The Neumann gap of a polyomino of 25 squares

· · · · A · · ·
· · · B C · D ·
E F G H I J K L
M N O P Q R S ·
· T · U V W · ·
· · · · X Y · ·

With ∂ψ/∂n = 0 on the boundary of these 25 unit squares, the continuum −∇² has λ₁ = 0. Bound λ₂. How good are the upper bounds from its area and moments?

Bounds are rounded outwards (lower ones down, upper ones up). Widths and ratios come from the printed bounds.

Let m be the mean of ψ on a square. Over adjacent pairs, Σ(m − m′)² ≤ ∫|∇ψ|², and the variance within the squares is at most ∫|∇ψ|²/π². Adding the variances between and within them gives 1/λ₂ ≤ 1/a + 1/π², where a is the gap of the squares' graph Laplacian.

Dropping BH, EM, FN, GO, HP, JR, KS, UV, VW and XY leaves a tree. Join every pair of squares by its path. By Cauchy–Schwarz, 25/a is at most the largest total length of the paths through one link.

link | smaller side | sizes | each side's summed distances to it | total length
IQ | ABCDEFGHIJKL | 12, 13 | 24, 27 | 12×13 + 13×24 + 12×27 = 792
PQ | MNOPTU | 6, 19 | 10, 47 | 6×19 + 19×10 + 6×47 = 586
OP | MNOT | 4, 21 | 5, 67 | 4×21 + 21×5 + 4×67 = 457
HI | EFGH | 4, 21 | 6, 54 | 4×21 + 21×6 + 4×54 = 426
IJ | DJKL | 4, 21 | 5, 55 | 4×21 + 21×5 + 4×55 = 409
QR | RSWY | 4, 21 | 4, 55 | 4×21 + 21×4 + 4×55 = 388
NO | MNT | 3, 22 | 2, 88 | 3×22 + 22×2 + 3×88 = 374
GH | EFG | 3, 22 | 3, 75 | 3×22 + 22×3 + 3×75 = 357
JK | DKL | 3, 22 | 2, 76 | 3×22 + 22×2 + 3×76 = 338
CI | ABC | 3, 22 | 2, 59 | 3×22 + 22×2 + 3×59 = 287
FG | EF | 2, 23 | 1, 97 | 2×23 + 23×1 + 2×97 = 263
RW | WY | 2, 23 | 1, 77 | 2×23 + 23×1 + 2×77 = 223
QV | VX | 2, 23 | 1, 60 | 2×23 + 23×1 + 2×60 = 189
EF | E | 1, 24 | 0, 120 | 24 + 120 = 144
MN | M | 1, 24 | 0, 111 | 24 + 111 = 135
NT | T | 1, 24 | 0, 111 | 24 + 111 = 135
WY | Y | 1, 24 | 0, 100 | 24 + 100 = 124
DK | D | 1, 24 | 0, 99 | 24 + 99 = 123
KL | L | 1, 24 | 0, 99 | 24 + 99 = 123
VX | X | 1, 24 | 0, 83 | 24 + 83 = 107
AC | A | 1, 24 | 0, 82 | 24 + 82 = 106
BC | B | 1, 24 | 0, 82 | 24 + 82 = 106
RS | S | 1, 24 | 0, 79 | 24 + 79 = 103
PU | U | 1, 24 | 0, 75 | 24 + 75 = 99

So a ≥ 25/792 and λ₂ ≥ 0.0314. The full Laplacian has the diagonal (1, 2, 3, 1, 2, 3, 3, 4, 4, 3, 4, 1, 2, 4, 3, 4, 4, 4, 2, 1, 2, 4, 3, 2, 2). With 0.144 taken off it, the pivots are 0.856, 1.86, 1.15, 0.856, 1.86, 2.32, 2.42, 2.65, 2.17, 2.40, 2.27, 0.416, 1.16, 1.92, 1.39, 1.98, 2.06, 2.20, −0.303, 0.911, 1.78, 3.03, 1.43, 1.42, 0.0069. Only S's is negative, so a > 0.144 and λ₂ ≥ 0.141. From above, try a bilinear ψ with these corner values:

  ·   ·   ·   ·  −2  −1   ·   ·   ·
  ·   ·   ·   1  −1  −2 −18 −18   ·
 24  22  15   5  −1  −6 −15 −18 −19
 24  22  15   7  −1  −8 −13 −17 −19
 24  22  18   4  −3  −8 −12 −14   ·
  ·  21  22  −2  −5  −8 −10   ·   ·
  ·   ·   ·   ·  −8  −9  −9   ·   ·

Summed from A to Y, ∫|∇ψ|² = (4 + 136 + 94 + 36 + 24 + 294 + 496 + 304 + 226 + 310 + 88 + 16 + 24 + 204 + 762 + 376 + 226 + 124 + 82 + 52 + 262 + 106 + 64 + 52 + 10)/6 = 2186/3, ∫ψ² = (82 + 100 + 268 + 10728 + 19056 + 12468 + 4216 + 376 + 688 + 4120 + 8974 + 11998 + 19056 + 13440 + 4728 + 298 + 1012 + 3844 + 7096 + 15520 + 208 + 1348 + 3280 + 2050 + 2920)/36 = 73937/18 and ∫ψ = −5/4. Without its mean, ψ gives λ₂ ≤ 0.178. On triangles of diameter h, Crouzeix–Raviart elements with Liu's correction, and conforming linear ones, give these lower and upper bounds:

h | edges | lower | upper | width/upper | time
1 | 166 | 0.150 | 0.179 | 16% | 20 ms
1/2 | 632 | 0.158 | 0.170 | 7.1% | 30 ms
1/4 | 2464 | 0.1614 | 0.1657 | 2.6% | 70 ms
1/8 | 9728 | 0.1626 | 0.1644 | 1.1% | 0.6 s (also bounding λ₃ to λ₆)

From the picture's lower left corner, the centroid is (201/50, 143/50), the variances of x and y are 27697/7500 and 11953/7500, and their covariance is 83/625. So x, less its mean, gives λ₂ ≤ 0.271, which is 1.6 times the table's 0.1644. The disc of equal area (Szegő–Weinberger) gives 1.8412²π/25 ≤ 0.427, or 2.6 times.